Effective mass along ∇x from the ground state's density, in a simple cubic lattice with space group P4₃32

In the infinite continuum, H = −∇² + (∇²√ρ)/√ρ has ground state √ρ, where

ρ = 1 − 0.15 C₁ − 0.5 C₂
C₁ = sin(x + y) + sin(x − y) + cyclic
C₂ = cos x cos y cos z + sin x sin y sin z

For small k along ∇x the lowest band is φ|k|². Bound φ = m/m*, which is also a mean-field condensate's superfluid fraction at this density. “+ cyclic” adds the two images, under x → y → z → x, of all the terms before it in its sum.

Bounds are rounded outwards (lower ones down, upper ones up). Percentages come from the printed numbers.

For periodic u, the state √ρ exp(iκ(x + u)) has energy κ²J, where J = ⟨ρ|∇(x + u)|²⟩ is a mean over the cell. The best u is exact to order κ², so φ = min J. Subdividing the cell proves 0.19 ≤ ρ ≤ 1.69, so φ ≥ 0.19. By Cauchy–Schwarz, any conserved current also gives a lower bound. A uniform one gives φ ≥ 1/⟨1/ρ⟩ ≥ 0.83, and straight streamlines (Leggett) the mean of each line's harmonic mean, φ ≥ 0.87. At fixed x, ρ averages to 1, so no u(x) improves on φ ≤ 1.

Any u has a residual r = ∇·ρ∇(x + u), and correcting it would lower J by exactly ⟨r (−∇·ρ∇)⁻¹ r⟩. Replacing ρ there by its extremes puts the minimum between J − R/0.19 and J − R/1.69, where R = ⟨r (−∇²)⁻¹ r⟩. These 13 waves are needed, with −∇²f = tf:

wave | t | mean square
f₁ = cos x cos y − sin x sin z | 2 | 1/2
f₂ = cos x sin y sin z − sin x cos y cos z | 3 | 1/4
f₃ = sin y − cos z | 1 | 1
f₄ = cos 2x sin y + cos 2x cos z | 5 | 1/2
f₅ = sin x sin 2y − cos x sin 2z | 5 | 1/2
f₆ = cos 2y cos z + sin y cos 2z | 5 | 1/2
f₇ = cos 2x cos y sin z | 6 | 1/8
f₈ = cos x sin 2y cos z − sin x sin y sin 2z | 6 | 1/4
f₉ = sin 2x cos 2y + sin 2x cos 2z | 8 | 1/2
f₁₀ = cos 2x cos 2y cos z − cos 2x sin y cos 2z | 9 | 1/4
f₁₁ = sin 2x sin 2y sin z − sin 2x cos y sin 2z | 9 | 1/4
f₁₂ = cos x cos 2y sin 2z + sin x sin 2y cos 2z | 9 | 1/4
f₁₃ = cos 2x sin 2y sin 2z | 12 | 1/8

∇x·∇C₁ = 2 f₁ and ∇x·∇C₂ = f₂. So u = 0 has r = −0.3 f₁ − 0.5 f₂ and R = 0.3²×(1/2)/2 + 0.5²×(1/4)/3 ≈ 0.04333, giving 0.771 ≤ φ ≤ 0.975, which gains nothing from below. Next vary u in f₁ and f₂.

−∇·(C₁∇f₁) = 6 f₇ + 3 f₈ + 2 f₉
−∇·(C₂∇f₁) = (1/2) f₄ + (1/2) f₆ + f₁₀ + f₁₁
−∇·(C₁∇f₂) = (1/2) f₃ + (3/2) f₄ − (3/2) f₅ − (3/2) f₆ + (5/2) f₁₀ + (5/2) f₁₁ − (5/2) f₁₂
−∇·(C₂∇f₂) = −f₉ + (3/2) f₁₃

With coefficients c₁ and c₂, J = 1 + 0.3 c₁ + 0.25 c₂ + c₁² + 0.75 c₂². Near its minimum, u = −0.15 f₁ − 0.17 f₂ has J ≈ 0.9567 and
r = 0.01 f₂ − 0.01275 f₃ − 0.07575 f₄ + 0.03825 f₅ + 0.00075 f₆ − 0.135 f₇ − 0.0675 f₈ + 0.04 f₉ − 0.13875 f₁₀ − 0.13875 f₁₁ + 0.06375 f₁₂ − 0.1275 f₁₃.
Then R ≈ 0.00291 (its largest parts being 20% from f₄, 18% from f₁₁ and 18% from f₁₀), so 0.941 ≤ φ ≤ 0.955. The best u has the symmetry of ∇x·∇ρ, and all such waves up to a cutoff give:

symmetrized waves in u | J ≤ | φ ≥ | φ ≤ | width/(1 − φ) | time
3 with t ≤ 3 | 0.957 | 0.942 | 0.955 | 28% | 1 ms
9 with t ≤ 6 | 0.9550 | 0.9474 | 0.9541 | 14% | 5 ms
20 with t ≤ 11 | 0.9538 | 0.9513 | 0.9536 | 4.9% | 1 ms
44 with t ≤ 19 | 0.95326 | 0.95298 | 0.95323 | 0.53% | 2 ms
98 with t ≤ 33 | 0.953186 | 0.953153 | 0.953182 | 0.062% | 6 ms
221 with t ≤ 56 | 0.9531768 | 0.9531746 | 0.9531765 | 0.0041% | 10 ms
492 with t ≤ 97 | 0.95317606 | 0.95317598 | 0.95317605 | 0.00015% | 31 ms

So 1.04912413 ≤ m*/m ≤ 1.04912422. Second order in ρ − 1 gives 1 − 0.04333, which is provably too high, by about 7.5% of 1 − φ.

Changing the modulation gives:

ρ | second order | certified φ
1 − 0.075 C₁ − 0.25 C₂ | 0.9892 | [0.9889, 0.9890]
1 − 0.5 C₂ | 0.9792 | [0.9785, 0.9786]
1 − 0.15 C₁ | 0.9775 | [0.9767, 0.9768]